Lattice gas on the lattice of corner-sharing octahedra, with a hard core, V₂ and V₂′

The infinite lattice of corner-sharing octahedra consists of the integer points (x, y, z) with exactly one odd coordinate, with metric R² = x² + y² + z². Each site has an occupation n = 0 or 1, and H = Σ V nᵢnⱼ, counting each pair once, with couplings labelled by symmetry class. No two particles may form a pair of class 1.

class | R² | example | pairs per site
1 | 2 | (1,0,0) to (0,1,0) | 4
2 | 4 | (0,1,0) to (2,1,0), ends share 2 class-1 neighbours | 2
2′ | 4 | (−1,0,0) to (1,0,0), ends share 4 class-1 neighbours | 1

Bound the least energy per site E₀ at each density θ from 0 to close packing, for (V₂, V₂′) = (5, −3), (5, 4) and (−10, 3).

With spatial averages θ = ⟨n⟩ and P = ⟨nᵢnⱼ⟩, the energy per site is E = 2V₂P₂ + V₂′P₂′. An inequality that holds in every state of a small cluster can be averaged over all the cluster's symmetry images. That makes it a linear constraint on these moments in any configuration, periodic or not. Below, a, b, c, … are the values on a cluster's sites, in order, and brackets give the classes of their pairs. Coexisting domains of two structures attain the chord between their points (θ, E). Kanamori's method proves a chord to be E₀ by writing E minus the chord as a sum of nonnegative terms.

For (5, −3), E = 10P₂ − 3P₂′. A search of periodic cells suggests these structures, with moments (θ, P₂, P₂′):
I: the empty lattice; (0, 0, 0); E = 0
II: particles only at (2,1,0), (2,3,0), (0,0,1), (1,2,2), (3,2,2), (0,0,3), with periods (4,0,0), (0,4,0), (0,0,4) (24-site cell, space group Pm-3n); (1/4, 0, 1/4); E = −3/4
III: particles only where 2x + z ≡ 0 mod 4 (6-site cell, space group P4₂/mmc); (1/3, 1/6, 1/3); E = 2/3

On the pair a (−1,0,0), b (1,0,0) [in class 2′], L₁ = ⟨b(1−a)⟩ = θ − P₂′ ≥ 0.
Chord I–II is exact, as E + 3θ = 3L₁ + 10P₂ ≥ 0.
On the square a (1,0,0), b (0,1,0), c (2,1,0), d (1,2,0) [ab, ac, bd, cd excluded; ad, bc in class 2], the integer N = a+b+c+d has ⟨N⟩ = 4θ and ⟨N²⟩ = 4θ + 4P₂, so (N−1)(N−2) ≥ 0 gives L₂ = 1 − 4θ + 2P₂ ≥ 0.
Chord II–III is exact, as E − (17θ − 5) = 3L₁ + 5L₂ ≥ 0.
On (1,0,0), (0,1,0), (0,0,1) [all pairs excluded], only one particle fits, so L₃ = 1 − 3θ ≥ 0.
Also 1/3 − θ = (1/3)L₃, so III is close-packed.

So at chemical potential μ the ground state has θ = 1/4 for −3 < μ < 17. A linear program at fixed θ also bounds E₀, starting from the range that the one-site moment leaves each term alone (Fréchet's inequalities). The table gives its bound at the θ of II and III as larger clusters are admitted, and the worst gap there, relative to |E| = 3/4 of II.

θ | 1/4 | 1/3 | gap
each term alone (Fréchet) | −3/4 | −1 | 222%
plus L on ≤ 3 sites | −3/4 | −1 | 222%
plus L on ≤ 4 sites | −3/4 | 2/3 | 0

For (5, 4), E = 10P₂ + 4P₂′. The candidates are:
I: θ = 0, E = 0
IV: particles only at (0,0,1), with periods (2,2,0), (2,0,2), (0,2,2) (6-site cell, space group I4/mmm); (1/6, 0, 0); E = 0
V: particles only at (0,0,−1), (2,1,0), (0,3,0), (0,0,1), (1,2,2), (3,2,2), with periods (4,0,0), (2,4,0), (2,0,4) (24-site cell, space group I4/mcm); (1/4, 0, 1/6); E = 2/3
III: θ = 1/3, E = 3

Chord I–IV is exact, as E = 10P₂ + 4P₂′ ≥ 0.
On the regular octahedron a (0,0,−1), b (0,−1,0), c (−1,0,0), d (1,0,0), e (0,1,0), f (0,0,1) [ab, ac, ad, ae, bc, bd, bf, ce, cf, de, df, ef excluded; af, be, cd in 2′], N = a+b+c+d+e+f has ⟨N⟩ = 6θ and ⟨N²⟩ = 6θ + 6P₂′, so (N−1)(N−2) ≥ 0 gives L₄ = 1 − 6θ + 3P₂′ ≥ 0.
Chord IV–V is exact, as E − (8θ − 4/3) = (4/3)L₄ + 10P₂ ≥ 0.
Chord V–III is exact, as E − (28θ − 19/3) = 5L₂ + (4/3)L₄ ≥ 0.
So θ = 1/6 for 0 < μ < 8 and θ = 1/4 for 8 < μ < 28. At θ = 1/3 the linear program's bound, with Fréchet's inequalities always kept, drops from 3 to 4/3 without L₂ and 5/3 without L₄. No other single L matters there.

For (−10, 3), E = −20P₂ + 3P₂′. The candidates are:
I: θ = 0, E = 0
VI: particles only where z ≡ 1 mod 4 (6-site cell, space group P4/mmm); (1/6, 1/6, 0); E = −10/3
VII: particles only where y ≡ 1 mod 2 (3-site cell, space group P4/mmm); (1/3, 1/3, 1/3); E = −17/3

On (0,1,0), (2,1,0) [in class 2], L₅ = ⟨b(1−a)⟩ = θ − P₂ ≥ 0.
Chord I–VI is exact, as E + 20θ = 20L₅ + 3P₂′ ≥ 0.
Chord VI–VII is exact, as E − (−14θ − 1) = L₄ + 20L₅ ≥ 0.
So θ = 1/6 for −20 < μ < −14. At θ = 1/3 the linear program's bound drops from −17/3 to −20/3 without L₄. No other single L matters there.

The searches whose results were kept took 0.03 s, with candidate clusters and inequalities already listed.